Moment hierarchy for the spin-2 Heisenberg model on a six-coordinated cubic net

Spins 2 sit on an infinite six-coordinated cubic net. Its 3D cell has four sites (A1 to A4), and A2(1,0,−1) is A2 shifted by (1,0,−1) cells. Each cell's twelve bonds are equivalent, with J = 1: A1–A2, A1–A2(1,0,−1), A1–A3, A1–A3(1,−1,0), A1–A4(0,−1,0), A1–A4(0,0,−1), A2–A3(0,−1,0), A2–A3(0,0,1), A2–A4, A2–A4(−1,−1,0), A3–A4, A3–A4(−1,0,−1).
H = Σ J Sᵢ·Sⱼ counts each bond once, with ħ = 1. Bound the ground-state energy per site, e.

Bounds and proved ranges are rounded outwards (lower ends down, upper ends up), and a tiny safety margin can shift even round values. Gaps and percentages come from the printed numbers.

Let c be the mean of ⟨S·S⟩ over the bonds. Then e = 3c. Squares give a first bound. Their four-spin terms cancel by S×S = iS, and an unbonded pair is given its extreme S·S.
Let S be A1's spin, and L the sum over A2, A2(1,0,−1), A3, A3(1,−1,0), A4(0,−1,0), A4(0,0,−1). For U = −13S − 2L + iS×L and V = 26 + S·L,
  0 ≤ U†·U + V² = 1690 + 125S·L + 10L².
On average S·L = 6c and L² ≤ 156, so 750c ≥ −3250.
Multiplying by 0.004 gives e ≥ −13.0000.

Any state bounds e from above. These repeat a unit along the given cell vectors, perhaps with commuting or disjoint gates on top, so that interval arithmetic can evaluate them on the infinite lattice.
optimized unit | repeated by | e ≤
eight unentangled spins | (1,1,0) (1,0,1) (0,1,1) | −12 + 10⁻⁶
eight spins with 24 commuting gates exp(−iθSᶻSᶻ), one a bond, in local axes | (1,1,0) (1,0,1) (0,1,1) | −12.5102
one 6-site and one 2-site cluster | (1,1,0) (1,0,1) (0,1,1) | −12.1781
one 6-site and one 2-site cluster joined by four 2-site gates | (1,1,0) (1,0,1) (0,1,1) | −12.2690

The matrix ⟨P†Q⟩ over any list of operators is positive semidefinite in every state. A ground state averaged over symmetries keeps its energy, so entries can be equated under translations and 48 point operations, and many vanish or coincide by spin symmetries and time reversal. Optimizing over the remaining entries, or moments, is a semidefinite program, whose dual certificate is verified in interval arithmetic. The list is centred on A1, with 1 included, and reach is the sum of an operator's sites' distances from the centre, in bonds. For example, with A1, A2, A3 as sites 0 to 2, the matrix's real part, summed over components, includes
P \ Q | S₀ | S₁ | S₂ | iS₀×S₁ | iS₀×S₂
S₀ | 6 | c | c | −c | −c
S₁ | c | 6 | ⟨S₁·S₂⟩ | c | 0
S₂ | c | ⟨S₁·S₂⟩ | 6 | 0 | c
iS₀×S₁ | −c | c | 0 | 36 − c − ⟨(S₀·S₁)²⟩ | 6⟨S₁·S₂⟩ − Re⟨(S₀·S₁)(S₀·S₂)⟩
iS₀×S₂ | −c | 0 | c | 6⟨S₁·S₂⟩ − Re⟨(S₀·S₁)(S₀·S₂)⟩ | 36 − c − ⟨(S₀·S₂)²⟩

rung | operators added (how many) | moments | e ≥ | relative gap to −12.5102 | seconds
1 | Sᵢ to reach 1 (7) | 4 | −18.0001 | 44% | <0.1
2 | Sᵢ to reach 3 (97) | 58 | −18.0001 | 44% | <0.1
3 | Sᵢ·Sⱼ on bonds to reach 5 (150) | 244 | −18.0001 | 44% | 0.3
4 | Sᵢ×Sⱼ on bonds to reach 3 (36) | 317 | −12.7470 | 1.9% | 0.6
5 | rank-2 SᵢSⱼ on bonds to reach 3 (36) | 317 | −12.7470 | 1.9% | 0.5
6 | products of spins two steps apart to reach 2 (117) | 826 | −12.6494 | 1.1% | 1
7 | three-spin products to reach 2 (60) | 986 | −12.6484 | 1.1% | 2
8 | Sᵢ to reach 4 (223); Sᵢ×Sⱼ on bonds to reach 5 (150); rank-2 SᵢSⱼ on bonds to reach 7 (432) | 4444 | −12.6142 | 0.83% | 85
Rank 2 is the symmetric traceless part of the tensor product, and pairs two steps apart get all three products. Three-spin products live on connected triples, as Sᵢ(Sⱼ·Sₖ) and Sᵢ·(Sⱼ×Sₖ). The levels of a six-arm star require 6c ≥ −26, but rungs 1, 2 and 3 have −36.000, −36.000 and −36.000. Rung 4 has −25.494.

Starting from rung 7's −12.6484, each group of operators is either dropped or extended by one shell, and the extensions' gains were used to choose rung 8:
operators | e ≥ if dropped | next reach (how many) | moments | e ≥ if extended
Sᵢ | −12.9314 | 4 (223) | 1538 | −12.6196
Sᵢ·Sⱼ on bonds | −12.6732 | not run | – | –
Sᵢ×Sⱼ on bonds | −12.7420 | 5 (150) | 1680 | −12.6219
rank-2 SᵢSⱼ on bonds | −12.6484 | 5 (150) | 1680 | −12.6484
products of spins two steps apart | −12.7073 | not run | – | –
three-spin products | −12.6494 | 3 (180) | 1641 | −12.6468
Dropping Sᵢ costs most, 0.283 or 205% of that rung's gap. Of the extensions that were run, that of Sᵢ gains most, 0.0288 or 21% of that rung's gap. Adding Sᵢ×Sⱼ on bonds gained 5.2531 at first, but only 0.0936 of that is lost by dropping them now.

Rung 8 raises the −13.0000 worked out above to −12.6142, with a separate certificate that isn't printed. So −12.6142 ≤ e ≤ −12.5102, which is 0.5102 to 0.6142 below the unentangled state's −12. Quantum Monte Carlo on 864 sites at temperature 1/20 gives an uncertified −12.5773 ± 0.0032, 35% of the way from the lower bound to the upper. Minimizing and maximizing a mean under rung 7 and e ≤ −12.5102 bounds it too.
symmetry-averaged mean | rung 8, uncertified | proved range
S·S on A1–A4 (2 steps) | 3.867 | 3.654 to 3.979
S·S on A1–A2(0,1,0) (2 steps) | 3.821 | 3.573 to 3.971
S·S on A1–A1(1,0,0) (3 steps) | −3.835 | −4.084 to −3.493
S·S on A1–A4(1,0,0) (3 steps) | −3.819 | −4.045 to −3.512
S·S on A1–A1(1,1,0) (4 steps) | 3.790 | 3.392 to 3.981

At other values of the spin S, rung 7 and a state with commuting gates, its repeating unit and angles chosen afresh for each row, give these bounds, beside the rung's uncertified means, all divided by S²:
S | e/S² ≥ | e/S² ≤ | relative gap | c | S·S on A1–A4
1/2 | −3.7012 | −3.5393 | 4.6% | −1.23 | 0.87
1 | −3.3337 | −3.2601 | 2.3% | −1.11 | 0.94
3/2 | −3.2184 | −3.1712 | 1.5% | −1.07 | 0.96
5/2 | −3.1289 | −3.1016 | 0.88% | −1.04 | 0.97
3 | −3.1069 | −3.0844 | 0.73% | −1.04 | 0.98